The saturation field of the Hubbard model on the square lattice with diagonal bonds

Spin-½ electrons move on an infinite two-dimensional lattice. The bond vectors, in the lattice basis, are of two types:
  α (sides): (1,0), (0,1), with t = 1
  β (diagonals): (1,1), (1,−1), with t = 0.5
Each site has eight bonds.

  H = −Σ_bonds t T_ij + Σ_sites U d_i,

with T_ij = Σ_σ (c†_iσ c_jσ + h.c.), n_i = n_i↑ + n_i↓ and d_i = n_i↑ n_i↓. Here U = 5. There is n = 1 electron per site. A field adds −ω times the total Sᶻ. What is the least ω = ω_c at which the state with all spins up is a ground state?

Bounds are rounded outwards (lower ones down, upper ones up), and Lanczos's values of Δ up. Percentages come from the printed bounds.

A lower bound on ω_c. The polarized state cannot hop, and is an eigenstate of H with energy 0 per site. If one flipped spin changes H by Δ, a dilute gas of them wins for ω < −Δ. Apply S⁻_i, summed over the cells R with phase exp(ik·R) at k = (π, π). Lanczos's recursion from this state has the diagonal elements 0, 5, 5, 5, 5 and squared couplings 16, 20, 15.2, 1636/95. Two vectors give Δ = 2.5 − √(6.25 + 16) ≤ −2.2169, and further ones −2.9466, −3.1847 and −3.2887.
A larger basis has every configuration, up to translation, that H reaches in a few steps from a flip within one site. With 121 of them, the lowest Δ is about 0.000 at k = (0, 0), −1.451 at (0, π/2), −3.137 at (0, π), −1.202 at (π/3, π/3), −3.005 at (2π/3, 2π/3), −3.248 at (π, π/2) and −3.374 at (π, π). At k = (π, π) the proved bounds are:
steps | configurations | ω_c is at least
1 | 9 | 2.7896
2 | 25 | 3.2157
3 | 49 | 3.3256
4 | 81 | 3.3609
6 | 169 | 3.3784
9 | 361 | 3.3813
12 | 625 | 3.3815
The flip can also fall apart. A hole at k = (0, π) changes H by at most −2.0000, and a distant down electron at k = (0, 0) by at most −1.0000, so ω_c ≥ 3, which is no better.

An upper bound. Spread the terms of one cell of H − ωSᶻ − μ Σ n_i over equivalent places in a cluster operator h, or in several (I, II, …). The whole is then a positive sum of symmetric copies of these, so if all spins up is lowest in each, it is an exact ground state. The table has the least ω for which this was proved, with each type of term's total shared equally and with the shares optimized. In equal sharing, each of several clusters counts once for every symmetric copy that it has per cell. Sites are named by position, so 10 is the site at (1,0).
row | sites | bonds | equal weights | optimized | excess over 3.3815 | seconds
(a) | 00 01; 01 10 | 1α; 1β | 13.695 | 9.758 | 189% | 0.1
(b) | 00 01 10 | 2α 1β | 6.170 | 6.170 | 82% | <0.1
(c) | 00 01 10 11 | 4α 2β | 4.849 | 4.849 | 43% | <0.1
(d) | 00 01 02 10 11 | 5α 3β | 5.703 | 4.704 | 39% | 0.3
(e) | 00 01 02 10 11 12 | 7α 4β | 5.524 | 4.449 | 32% | 0.9
(f) | 01 02 10 11 12 20 21 | 8α 6β | 5.471 | 4.398 | 30% | 3
(g) | 00 01 02 10 11 12 21 | 8α 6β | 5.531 | 4.355 | 29% | 3

Row (a), with sites numbered from 1 as listed, has bonds α 12 in I and β 12 in II. At ω = 9.76 and μ = 1.239, take
  h on I = −2 T_12 + 3.333(d_1 + d_2)/2 − 0.81(n_1 + n_2)/2 − 6.506(Sᶻ_1 + Sᶻ_2)/2.
  h on II = −T_12 + 1.667(d_1 + d_2)/2 − 0.429(n_1 + n_2)/2 − 3.254(Sᶻ_1 + Sᶻ_2)/2.
All spins up has −4.063 and −2.056. With Sᶻ lower by ½, 1, 3/2, … the lowest levels exceed that by about 0.03, 0.0004, 3.28, 6.51 on I; 0.03, 0.0008, 1.66, 3.25 on II. So ω_c ≤ 9.76. The table's 9.758 has a separate certificate, not shown, with less rounded coefficients.

Row (b) has bonds α 12 13, β 23. At ω = 6.17 and μ = 2.082, take
  h = −2(T_12 + T_13)/2 − T_23 + 1.667 d_1 + 3.333(d_2 + d_3)/2 − 0.694 n_1 − 1.388(n_2 + n_3)/2 − 2.057 Sᶻ_1 − 4.113(Sᶻ_2 + Sᶻ_3)/2.
All spins up has −5.167. The levels exceed that by about 0.001, 0.00001, 0.24, 2.06, 4.11, 6.17. So ω_c ≤ 6.17.

Row (d) has bonds α 12 14 23 25 45, β 15 24 35. At ω = 4.71 and μ = 0.992, take
  h = −0.461 T_12 − 0.447 T_14 − 0.099 T_23 − 0.537 T_25 − 0.456 T_45 − 0.457 T_15 − 0.46 T_24 − 0.083 T_35 + 1.12 d_1 + 1.42 d_2 + 0.008 d_3 + 1.117 d_4 + 1.335 d_5 − 0.201 n_1 − 0.311 n_2 − 0.02 n_3 − 0.199 n_4 − 0.261 n_5 − 1.073 Sᶻ_1 − 1.229 Sᶻ_2 − 0.126 Sᶻ_3 − 1.072 Sᶻ_4 − 1.21 Sᶻ_5.
All spins up has −3.347. The levels exceed that by about 0.0006, 0.0009, 0.002, 0.05, 0.11, 0.31, 1.29, 2.34, 3.72, 4.71. So ω_c ≤ 4.71. The table's 4.704 has a separate certificate.

Row (e) has bonds α 12 14 23 25 36 45 56, β 15 24 26 35. At ω = 4.45 and μ = 1.142, take
  h = −(T_12 + T_23 + T_45 + T_56)/4 − 0.395(T_14 + T_36)/2 − 0.605 T_25 − (T_15 + T_24 + T_26 + T_35)/4 + 1.753(d_1 + d_3 + d_4 + d_6)/4 + 3.247(d_2 + d_5)/2 − 0.298(n_1 + n_3 + n_4 + n_6)/4 − 0.844(n_2 + n_5)/2 − 2.034(Sᶻ_1 + Sᶻ_3 + Sᶻ_4 + Sᶻ_6)/4 − 2.416(Sᶻ_2 + Sᶻ_5)/2.
All spins up has −3.367. The levels exceed that by about 0.003, 0.0001, 0.05, 0.12, 0.21, 0.32, 0.72, 1.12, 1.52, 2.24, 3.66, 4.45. So ω_c ≤ 4.45. The table's 4.449 has a separate certificate.

Row (g) is best, and equal weights reach only 4.849. Result: 3.3815 ≤ ω_c ≤ 4.355. So no larger complex can lie more than 0.9735 per flip below the best of the trial states. The upper bound comes from row (g), by a separate certificate that is not shown.